Two electrons in a row of four wells, in one dimension

Two electrons (ħ = m = 1) move in the continuum on the whole line, in the potential v(x) = −2 exp(−(x + 3)²) − 3 exp(−(x + 1)²) − 3 exp(−(x − 1)²) − 2 exp(−(x − 3)²). They have the softened Coulomb repulsion w(r) = 0.5/√(r² + 0.25). E is the lowest singlet, and E′ the lowest triplet.

Bounds, including those on v and orbital energies, are rounded outwards (lower ones down, upper ones up). Gaps come from the printed numbers.

Cutting the line at ±7 with Neumann conditions can only lower E, and v ≥ −0.001 outside. With one or two electrons out there, their repulsion dropped and the rest bounded as below, the energy is at least −2.505 − 0.001 = −2.506 or −2 × 0.001 = −0.002. So a lower bound for |x| < 7 holds on the whole line, up to −2.506.

Inside the cuts, orbitals 1 to 5 have energies of at least −2.505, −2.085, −1.458, −1.205, −0.583. Dropping w gives E ≥ −2 × 2.505 = −5.010.

A preliminary trial state gives E ≤ −4.56. Bazley's inequality w ≥ P[P(w + c)⁻¹P]⁻¹P − c holds for any projection P and shift c > 0. If P keeps the orbital products with energy under the cutoff −4.56 + c, all others stay at or above −4.56, and a finite matrix gives the bound. For the orbitals (1,1) alone, ⟨w⟩ ≈ 0.500 would become 1/1.069 − 0.5 ≈ 0.435 at c = 0.5. The cutoff −4.06 keeps (1,1), (1,2) and (2,2), where 1/(w + 0.5) ≈ [[1.069, 0, −0.187], [0, 0.980, 0], [−0.187, 0, 1.194]]. From unrounded entries and orbital energies, H becomes [[−4.547, 0, 0.150], [0, −4.068, 0], [0.150, 0, −3.808]], which gives −4.577. The best trial state's main configurations in the first eight orbitals have these uncertified weights.
orbitals | energy | in that matrix's lowest state | in the best trial state
(1,1) | −2 × 2.505 = −5.010 | 0.9632 | 0.9415
(2,2) | −2 × 2.085 = −4.170 | 0.0368 | 0.0420
(1,3) | −2.505 − 1.458 = −3.963 | left out | 0.0139
(2,4) | −2.085 − 1.205 = −3.290 | left out | 0.0010
(1,5) | −2.505 − 0.583 = −3.088 | left out | 0.0006
(3,3) | −2 × 1.458 = −2.916 | left out | 0.0004
(3,5) | −1.458 − 0.583 = −2.041 | left out | 0.0002
all others | – | under 0.0005 | 0.0004

Rayleigh–Ritz with walls at ±7 gives upper bounds, and gaps are relative to w's effect, 0.445.
c | cutoff | Neumann states | lower | upper | gap | time
0.5 | −4.06 | 3 | −4.577 | −4.543 | 7.6% | 90 ms
1.5 | −3.06 | 8 | −4.5672 | −4.5615 | 1.3% | 90 ms
3 | −1.56 | 22 | −4.5653 | −4.5633 | 0.45% | 0.098 s
5 | 0.44 | 55 | −4.56476 | −4.56419 | 0.13% | 0.097 s
10 | 5.44 | 138 | −4.564585 | −4.564490 | 0.021% | 0.16 s
30 | 25.44 | 466 | −4.5645563 | −4.5645522 | 0.00092% | 0.60 s
So −4.5645563 ≤ E ≤ −4.5645522. Removing one electron leaves one electron in [−2.50424, −2.50423], costing 2.0603122 to 2.0603263.

The same method encloses the other state.
state | bound without w (inside the cuts) | main orbitals and weight | lower | upper | minus E
lowest triplet | −4.590 | (1,2), 99% | −4.3431432 | −4.3431408 | [0.2214090, 0.2214155]

Other repulsions give:
w | E | E′ − E
0.05/√(r² + 0.25) | [−4.95903, −4.95902] | [0.39587, 0.39589]
0.125/√(r² + 0.25) | [−4.88693, −4.88692] | [0.36145, 0.36147]
0.25/√(r² + 0.25) | [−4.77241, −4.77239] | [0.30881, 0.30884]
0.75/√(r² + 0.25) | [−4.38330, −4.38328] | [0.15630, 0.15633]